Density-matrix conditions for an 11-site piece of the triangular lattice in the Hubbard model

The sites, with one orbital each, lie on a triangular grid:

   1   2       3
 4   5   6   7   8
   9  10      11

The 18 nearest-neighbour bonds are 1–2, 4–5–6–7–8, 9–10, 1–4, 1–5, 2–5, 2–6, 3–7, 3–8, 4–9, 5–9, 5–10, 6–10, 7–11 and 8–11. The Hamiltonian is H = −t Σ hᵢⱼ + U Σ nᵢ↑nᵢ↓, where hᵢⱼ = Σσ (c†ᵢσ cⱼσ + h.c.) hops along a bond. Here t = −1 and U = 3, so energies are in units of |t|.

We bound E₀, the lowest energy of this finite lattice model with nine electrons and any spin, by minimizing ⟨H⟩ under conditions that every two-electron density matrix obeys. The dual solutions are verified in interval arithmetic.

Bounds are rounded outwards (lower ones down, upper ones up). Gaps, gains and their percentages come from the printed numbers.

The one-electron levels are −2.208, −1.736, −1.543, −1.293, −1, −0.594, 0, 1, 1.039, 2.636 and 3.699, so nine free electrons leave an open shell, with one in the orbital at −1. The best determinant found gives E₀ ≤ −9.328 and a Lanczos vector of spin 1/2 over 152,460 determinants gives E₀ ≤ −10.351, a correlation energy of 1.023.

Averaged over spin rotations and the four permutations of the sites that preserve H, the one- and two-electron density matrices have 1645 distinct entries, which fix ⟨H⟩ and are tied by ⟨Σnᵢ⟩ = 9 and ⟨c†c(Σnᵢ − 9)⟩ = 0. Condition D asks for ⟨A†A⟩ ≥ 0 for every combination A of products cc, which gives blocks of 66 singlet and 55 triplet pairs. Alone, it lets all 36 electron pairs take the ground state of two electrons with the one-body terms divided by 8. That energy is at least −0.4976 for a singlet and −0.4929 for a triplet, so E₀ ≥ 36×(−0.4976) = −17.9136. This puts 7.54 electrons in one orbital.

Q does the same for c†c†, and G for c†c less a constant, with 121 charge and 121 spin operators. T1 and T2 ask for ⟨A†A + AA†⟩ ≥ 0 with A made of ccc or of c†cc, in which three-electron terms cancel. Here their terms lie on at most two sites or on one of the 31 connected triples. Symmetry splits the blocks further.

conditions | largest block | seconds | E₀ ≥ | gap/correlation energy
DQ | 40 | 1.6 | −12.278 | 188%
DG | 69 | 3.8 | −10.991 | 63%
DQG | 69 | 4.6 | −10.864 | 50%
DQG + T1 | 95 | 5.4 | −10.786 | 43%
DQG + T2 terms within a bond | 74 | 3.7 | −10.863 | 50%
DQG + T2 terms on any two sites | 191 | 6.7 | −10.828 | 47%
DQG + T1 + T2 | 293 | 20 | −10.650 | 29%
DQG at Sᶻ = ½, without the spin average | 137 | 55 | −10.808 | 45%

The optima found violate the missing conditions by these lowest eigenvalues, for A with a unit vector of coefficients over distinct products of spin orbitals.

optimum | Q (singlet, triplet) | G (charge, spin) | T1 (spin ½, 3/2) | T2 (spin ½, 3/2)
D | −3.3, −3.3 | −8.8, −26 | −2.9, −2.6 | −16, −16
DQ | imposed | −0.31, −0.37 | −0.087, −0.041 | −0.39, −0.37
DG | −0.13, −0.0032 | imposed | −0.11, −0.0016 | −0.13, −0.028
DQG | imposed | imposed | −0.028, ≥ 0 | −0.040, −0.019
DQG + T1 | imposed | imposed | imposed | −0.025, −0.015

A most violated T2 operator at the DQG optimum has 1%, 68% and 31% of its weight on one, two and three sites. Of the 0.214 that T1 and T2 gain together, T1 alone brings 36% and T2 within bonds 0.5%. Taking one block out of DQG lowers its unrounded bound by 0.337 for D's singlets, 0.300 for G's spin block, 0.127 for Q's singlets, 0.063 for D's triplets and 0.029 for G's charge block, and by under 0.001 for Q's triplets. Some of the uncertified optimal moments compare with the symmetry-averaged trial state's as follows.

moment | DQ | DQG | all five | trial state
⟨n₁⟩ | 0.857 | 0.829 | 0.834 | 0.831
⟨n₂⟩ | 0.831 | 0.811 | 0.815 | 0.807
⟨n₃⟩ | 0.686 | 0.688 | 0.688 | 0.677
⟨n₄⟩ | 0.800 | 0.809 | 0.802 | 0.796
⟨n₅⟩ | 0.988 | 1.045 | 1.044 | 1.109
⟨n₁↑n₁↓⟩ | 0.025 | 0.050 | 0.064 | 0.084
⟨n₂↑n₂↓⟩ | 0.019 | 0.037 | 0.050 | 0.064
⟨n₃↑n₃↓⟩ | 0.005 | 0.027 | 0.030 | 0.032
⟨n₄↑n₄↓⟩ | 0.021 | 0.047 | 0.056 | 0.069
⟨n₅↑n₅↓⟩ | 0.081 | 0.184 | 0.187 | 0.251
⟨h₁₂⟩ | −0.743 | −0.650 | −0.691 | −0.585
⟨h₁₄⟩ | −0.905 | −0.826 | −0.828 | −0.895
⟨h₁₅⟩ | −0.621 | −0.671 | −0.669 | −0.778
⟨h₂₅⟩ | −0.762 | −0.743 | −0.725 | −0.863
⟨h₂₆⟩ | −0.615 | −0.637 | −0.650 | −0.604
⟨S₁·S₂⟩ | −0.185 | −0.056 | −0.068 | 0.011
⟨S₁·S₄⟩ | −0.303 | −0.133 | −0.133 | −0.150
⟨S₁·S₅⟩ | −0.154 | −0.088 | −0.087 | −0.109
⟨S₂·S₅⟩ | −0.245 | −0.115 | −0.112 | −0.141
natural occupation 4 | 1.620 | 1.637 | 1.632 | 1.778
natural occupation 5 | 1.202 | 1.030 | 1.094 | 1.013
natural occupation 6 | 0.139 | 0.369 | 0.363 | 0.264

As the electron number N varies, the first three rungs give these lower bounds.

N | best determinant | trial spin | E₀ ≤ | DQ | DG | DQG | last gap/correlation energy
5 | −8.075 | 1/2 | −8.447 | −8.877 | −8.546 | −8.531 | 23%
6 | −8.797 | 1 | −9.324 | −10.045 | −9.532 | −9.494 | 32%
7 | −9.281 | 3/2 | −9.921 | −11.006 | −10.309 | −10.233 | 49%
8 | −9.498 | 1 | −10.360 | −11.816 | −10.843 | −10.740 | 44%
9 | −9.328 | 1/2 | −10.351 | −12.278 | −10.991 | −10.864 | 50%
10 | −8.684 | 0 | −9.831 | −12.171 | −10.673 | −10.508 | 59%
11 | −7.988 | 1/2 | −9.048 | −11.620 | −9.944 | −9.791 | 70%